A particle in a polyiamond of 20 triangles

·· ▲A ▼B ▲C ▼D ▲E
·· ▼F ▲G ▼H ▲I ▼J
·· ▲K ▼L ▲M ▼N ▲O
▲P ▼Q ▲R ▼S ·· ▼T

These equilateral triangles of side 1 are joined along their common edges. Bound the lowest eigenvalue λ₁ of the continuum −∇² with hard walls. Then enclose the next levels.

Bounds are rounded outwards (lower ones down, upper ones up), and the tabulated levels μ are rounded down. Gaps and ratios come from the printed bounds.

The area is 5√3, so Faber–Krahn gives λ₁ ≥ 2.097. Along the three lattice directions, chord lengths ℓ are at most (4, 4, 3) in C, H, I and N; (4, 3, 3) in G, L and M; (4, 3, 2) in B, D, E, J, K and S. Each chord costs at least π²/ℓ², |∇ψ|² is 2/3 of the three squared derivatives' sum, and no triangle, listed or not, has a smaller Σ1/ℓ² than the first, so λ₁ ≥ (2π²/3)(1/16 + 1/16 + 1/9) ≥ 1.553.

Crouzeix–Raviart functions are linear on each triangle and match only at edge midpoints. Their lowest level μ obeys μu = 16u − 4s, where s sums u over the other edges of an edge's two triangles. By Collatz–Wielandt, the largest s/u for any positive u on the 23 inner edges bounds μ from below:

edge | u | s | s/u ≤
AB | 20 | 24 + 42 = 66 | 3.300
AF | 24 | 20 + 60 = 80 | 3.334
BC | 42 | 20 + 42 + 80 = 142 | 3.381
CD | 42 | 42 + 80 + 20 = 142 | 3.381
CH | 80 | 42 + 42 + 94 + 94 = 272 | 3.400
DE | 20 | 42 + 24 = 66 | 3.300
EJ | 24 | 20 + 60 = 80 | 3.334
FG | 60 | 24 + 94 + 86 = 204 | 3.400
GH | 94 | 80 + 60 + 86 + 94 = 320 | 3.405
GL | 86 | 60 + 94 + 57 + 82 = 293 | 3.407
HI | 94 | 80 + 94 + 60 + 85 = 319 | 3.394
IJ | 60 | 24 + 94 + 85 = 203 | 3.384
IN | 85 | 94 + 60 + 81 + 54 = 289 | 3.400
KL | 57 | 86 + 26 + 82 = 194 | 3.404
KQ | 26 | 57 + 13 + 18 = 88 | 3.385
LM | 82 | 86 + 57 + 81 + 55 = 279 | 3.403
MN | 81 | 85 + 82 + 55 + 54 = 276 | 3.408
MS | 55 | 82 + 81 + 22 = 185 | 3.364
NO | 54 | 85 + 81 + 16 = 182 | 3.371
OT | 16 | 54 | 3.375
PQ | 13 | 26 + 18 = 44 | 3.385
QR | 18 | 26 + 13 + 22 = 61 | 3.389
RS | 22 | 55 + 18 = 73 | 3.319

So μ ≥ 16 − 4×92/27 = 64/27, from MN. Liu's bound 1/λ₁ ≤ 1/μ + (0.1893h)² allows for what such functions miss on triangles of side h. With h = 1 it gives λ₁ ≥ 2.184. From above, take a continuous piecewise linear ψ with these values on the lattice with h = 1/2, where dots lie on the wall:

         ·   ·   ·   ·   ·
       ·   6  10  10   6   ·
     ·   7  15  18  14   6   ·
       ·  11  20  20  11   ·
         ·  15  20  14   ·
       ·   9  15  13   6   ·
     ·   5   9   8   ·   1   ·
   ·   2   4   4   ·   ·   ·
 ·   ·   ·   ·   ·       ·

With Σψ² = 3683 and Σψψ′ = 9074 over neighbouring pairs, λ₁ ≤ 32(11049 − 9074)/(11049 + 9074) ≤ 3.141. On finer meshes, the same two methods give:

h | edges | μ | lower | upper | gap/upper | time
1/2 | 106 | 2.710 | 2.645 | 3.133 | 16% | 6 ms
1/4 | 452 | 2.814 | 2.796 | 2.955 | 5.4% | 10 ms
1/8 | 1864 | 2.851 | 2.846 | 2.901 | 1.9% | 30 ms
1/16 | 7568 | 2.8649 | 2.863 | 2.883 | 0.69% | 0.3 s (also bounding λ₂ to λ₉)

The finest mesh also proves λ₂ ≥ ρ = 5.46. For a normalized trial state u of energy Λ < ρ and a field σ with div σ = −Λu, let η² = ∫|σ − ∇u|². Lehmann–Goerisch gives 1/λ₁ ≤ 1/Λ + ρη²/(Λ²(ρ − Λ)).

degree | triangles | η² | lower | upper Λ | gap/upper | time
2 | 80 | 0.0313 | 2.830 | 2.8961 | 2.3% | 8 ms
4 | 80 | 0.0069 | 2.862 | 2.8775 | 0.54% | 10 ms
2 | 156, graded | 0.0053 | 2.866 | 2.878 | 0.42% | 10 ms
4 | 232, graded | 3.5×10⁻⁵ | 2.873026 | 2.873100 | 0.0026% | 30 ms

With λ₆ ≥ 13.7 and five trial states of degree 4, the matrix form of the same bound gives:

level | Liu, h = 1/16 | lower | upper | upper over λ₁'s
2 | 5.465 | 5.47802 | 5.47814 | 1.91
3 | 7.909 | 7.93924 | 7.93958 | 2.76
4 | 8.872 | 8.89386 | 8.89402 | 3.10
5 | 12.15 | 12.2327 | 12.2378 | 4.26